Ground-state phase diagram of the Ising model on the kagome bilayer

The infinite kagome bilayer consists of the integer points (x, y, z) with z = 0 or 1, and x and y not both even, with metric R² = x² + xy + y² + z². Each site has a spin σ = ±1, and H = Σ J σᵢσⱼ, counting each pair once, with couplings labelled by symmetry class.

class | R² | example | pairs per site
1 | 1 | (1,0,0) to (0,1,0), Δz = 0 | 2
1′ | 1 | (1,0,0) to (1,0,1), Δz = ±1 | 1/2
2 | 2 | (0,1,0) to (1,0,1) | 2
4 | 4 | (−1,0,0) to (0,1,1), Δz = ±1 | 2

Bound the ground-state energy per site, E₀, for all real J₁, J₁′, J₂ and J₄.

With spatial averages C = ⟨σᵢσⱼ⟩, the energy per site is E = 2J₁C₁ + (1/2)J₁′C₁′ + 2J₂C₂ + 2J₄C₄. An inequality that holds in every state of a small cluster can be averaged over all the cluster's symmetry images. That makes it a linear constraint on these moments in any configuration, periodic or not. Below, a, b, c, … are the values on a cluster's sites, in order, and brackets give the classes of their pairs.

On the right triangle a (1,0,0), b (0,1,0), c (1,0,1) [ab in class 1; ac in 1′; bc in 2], ⟨(b+c−a)²⟩ = 3 − 2C₁ − 2C₁′ + 2C₂ ≥ 1, as the sum is odd, so L₁ = 1 − C₁ − C₁′ + C₂ ≥ 0.
On the triangle a (−1,1,0), b (0,1,0), c (1,0,1) [ab in 1; bc in 2; ac in 4], (a−b+c)² ≥ 1 gives L₂ = 1 − C₁ − C₂ + C₄ ≥ 0.
On the sites of L₂, (b+c−a)² ≥ 1 gives L₃ = 1 − C₁ + C₂ − C₄ ≥ 0.
On the sites of L₁, (a−b+c)² ≥ 1 gives L₄ = 1 − C₁ + C₁′ − C₂ ≥ 0.
On (1,0,0), (0,1,0), (1,1,1) [ab in 1; ac, bc in 2], (a+b−c)² ≥ 1 gives L₅ = 1 + C₁ − 2C₂ ≥ 0.
On the sites of L₂, (a+b−c)² ≥ 1 gives L₆ = 1 + C₁ − C₂ − C₄ ≥ 0.
On the sites of L₂, (a+b+c)² ≥ 1 gives L₇ = 1 + C₁ + C₂ + C₄ ≥ 0.
On the sites of L₅, (a+b+c)² ≥ 1 gives L₈ = 1 + C₁ + 2C₂ ≥ 0.
On (1,0,0), (0,1,0), (1,1,0) [all pairs in class 1], (a+b+c)² ≥ 1 gives L₉ = 1 + 3C₁ ≥ 0.
On the tetrahedron a (1,0,1), b (1,0,0), c (0,−1,1), d (−1,1,0) [ab in 1′; bc, cd, da in 4], one of a = b, b ≠ c, c ≠ d, d ≠ a must fail. Their failure rates obey (1 − C₁′)/2 + 3(1 + C₄)/2 ≥ 1, or L₁₀ = 2 − C₁′ + 3C₄ ≥ 0.
On the sites of L₁₀, one of a ≠ b, b = c, c = d, d = a must fail. Their failure rates obey (1 + C₁′)/2 + 3(1 − C₄)/2 ≥ 1, or L₁₁ = 2 + C₁′ − 3C₄ ≥ 0.
On a (1,0,0), b (0,1,0), c (1,1,0), d (1,0,1), e (0,1,1) [ab, ac, bc, de in 1; ad, be in 1′; ae, bd, cd, ce in 2], ⟨(a+b+c−d−e)²⟩ = 5 + 8C₁ − 4C₁′ − 8C₂ ≥ 1, so L₁₂ = 1 + 2C₁ − C₁′ − 2C₂ ≥ 0.
On the sites of L₁₂, ⟨(a+b+c+d+e)²⟩ = 5 + 8C₁ + 4C₁′ + 8C₂ ≥ 1, so L₁₃ = 1 + 2C₁ + C₁′ + 2C₂ ≥ 0.
On a (−1,0,0), b (1,0,0), c (−1,1,0), d (0,1,0), e (1,1,0), f (0,−1,1), g (1,−1,1), k (1,0,1), l (0,1,1), add these lines, whose means follow the arrows:
  be + de − (ac + fg) → 0, in class 1
  −(bk + dl) → −2C₁′
  −(af + bg + cl + dk + ek + el) → −6C₂
  ag + al + bf + cf + ck + dg → 6C₄
Over 2⁹ states the least sum is −6, so L₁₄ = 3 − C₁′ − 3C₂ + 3C₄ ≥ 0.
On the sites of L₁₄, add:
  be + de − (ac + fg) → 0, in class 1
  bk + dl → 2C₁′
  af + bg + cl + dk + ek + el → 6C₂
  −(ag + al + bf + cf + ck + dg) → −6C₄
Over 2⁹ states the least sum is −6, so L₁₅ = 3 + C₁′ + 3C₂ − 3C₄ ≥ 0.

These enclose a polytope with 14 vertices. As E is linear, its least value at a vertex bounds E₀ from below.

vertex | k with Lₖ = 0 | C₁ | C₁′ | C₂ | C₄ | E
I | 1, 2, 3, 4, 5, 6, 11, 12 | 1 | 1 | 1 | 1 | (4J₁ + J₁′ + 4J₂ + 4J₄)/2
II | 1, 2, 3, 4, 7, 8, 10, 13 | 1 | −1 | −1 | −1 | (4J₁ − J₁′ − 4J₂ − 4J₄)/2
III | 1, 7, 8, 9, 10, 12 | −1/3 | 1 | −1/3 | −1/3 | (3J₁′ − 4J₁ − 4J₂ − 4J₄)/6
IV | 7, 8, 9, 13 | −1/3 | 1/3 | −1/3 | −1/3 | (J₁′ − 4J₁ − 4J₂ − 4J₄)/6
V | 5, 6, 9, 12 | −1/3 | −1/3 | 1/3 | 1/3 | (4J₂ + 4J₄ − 4J₁ − J₁′)/6
VI | 4, 5, 6, 9, 11, 13 | −1/3 | −1 | 1/3 | 1/3 | (4J₂ + 4J₄ − 4J₁ − 3J₁′)/6
VII | 1, 2, 10, 12, 14 | 1/3 | 1 | 1/3 | −1/3 | (4J₁ + 3J₁′ + 4J₂ − 4J₄)/6
VIII | 3, 4, 11, 13, 15 | 1/3 | −1 | −1/3 | 1/3 | (4J₁ − 3J₁′ − 4J₂ + 4J₄)/6
IX | 1, 3, 6, 8, 9, 11, 12, 15 | −1/3 | 1 | −1/3 | 1 | (3J₁′ + 12J₄ − 4J₁ − 4J₂)/6
X | 8, 9, 11, 13, 15 | −1/3 | 1/3 | −1/3 | 7/9 | (3J₁′ + 28J₄ − 12J₁ − 12J₂)/18
XI | 5, 9, 10, 12, 14 | −1/3 | −1/3 | 1/3 | −7/9 | (12J₂ − 12J₁ − 3J₁′ − 28J₄)/18
XII | 2, 4, 5, 7, 9, 10, 13, 14 | −1/3 | −1 | 1/3 | −1 | (4J₂ − 4J₁ − 3J₁′ − 12J₄)/6
XIII | 2, 5, 12, 14 | 0 | 0 | 1/2 | −1/2 | J₂ − J₄
XIV | 3, 8, 13, 15 | 0 | 0 | −1/2 | 1/2 | J₄ − J₂

Periodic structures realize these:
I: σ = +1 everywhere.
II: σ = −1 only where z ≡ 1 mod 2 (6-site cell).
III: σ = +1 only where x + y ≡ 0 mod 2 (6-site cell).
IV: σ = −1 only at (1,1,0), (0,1,1), (1,1,1), with periods (2,0,0), (0,2,0) (6-site cell).
V: σ = +1 only at (1,1,0), (0,1,1), with periods (2,0,0), (0,2,0) (6-site cell).
VI: σ = −1 only where x + z ≡ 1 mod 2 (6-site cell).
VII: σ = −1 only where y ≡ 0, 3 mod 4 (12-site cell).
VIII: σ = −1 only where y + 2z ≡ 0, 1 mod 4 (12-site cell).
IX: σ = +1 only where x − y ≡ 0 mod 3 (18-site cell).
X: σ = −1 only where 2x + y + 3z ≡ 0, 1, 4 mod 6 (18-site cell).
XI: σ = −1 only where 2x − 2y + z ≡ 0, 1, 2, 5, 8, 11 mod 12 (18-site cell).
XII: σ = −1 only where 2x − 2y + z ≡ 0, 3, 5 mod 6 (18-site cell).
XIII: σ = −1 only at (1,0,0), (0,1,0), (1,2,0), (1,3,0), (2,3,0), (3,3,0), (1,0,1), (1,1,1), (3,2,1), (0,3,1), (1,3,1), (2,3,1), with periods (4,0,0), (0,4,0) (24-site cell).
XIV: σ = −1 only at (1,0,0), (0,1,0), (1,1,0), (2,1,0), (3,2,0), (1,3,0), (3,0,1), (2,1,1), (3,2,1), (0,3,1), (1,3,1), (3,3,1), with periods (4,0,0), (0,4,0) (24-site cell).

As all 14 are realized, the bound is always exact. A realized vertex is a ground state wherever no adjacent vertex (in brackets) is lower, for example:
XII: 8J₁ + 3J₁′ + 4J₂ + 12J₄ ≥ 0 (I), J₁ ≥ J₂ (II), 3J₁′ + 4J₄ ≥ 4J₂ (III), J₁′ + 2J₄ ≥ 2J₂ (IV), J₄ ≥ 0 (VI), 4J₁ + 3J₁′ + 4J₄ ≥ 0 (VII), 3J₁′ + 4J₄ ≥ 0 (XI), 4J₁ + 3J₁′ + 2J₂ + 6J₄ ≥ 0 (XIII).
XIII: 4J₁ + J₁′ + 2J₂ + 6J₄ ≥ 0 (I), 4J₁ + 3J₁′ + 2J₄ ≥ 2J₂ (VII), 12J₁ + 3J₁′ + 6J₂ + 10J₄ ≤ 0 (XI), 4J₁ + 3J₁′ + 2J₂ + 6J₄ ≤ 0 (XII).
XIV: 4J₁ ≥ J₁′ + 2J₂ + 6J₄ (II), 4J₁ + 2J₂ ≥ 3J₁′ + 2J₄ (VIII), 3J₁′ + 2J₂ + 6J₄ ≥ 4J₁ (IX), 3J₁′ + 6J₂ + 10J₄ ≥ 12J₁ (X).

The last table starts from the box in which each moment has its own range, and admits the Lₖ by cluster size. It counts the region's vertices and those that a structure realizes. The searches whose results were kept took 0.8 s.

inequalities | vertices | realized | relative volume
none | 16 | 2 | 11.4
up to 3 sites | 12 | 6 | 1.51
up to 4 sites | 14 | 8 | 1.29
up to 5 sites | 14 | 12 | 1.0004
up to 9 sites | 14 | 14 | 1.0000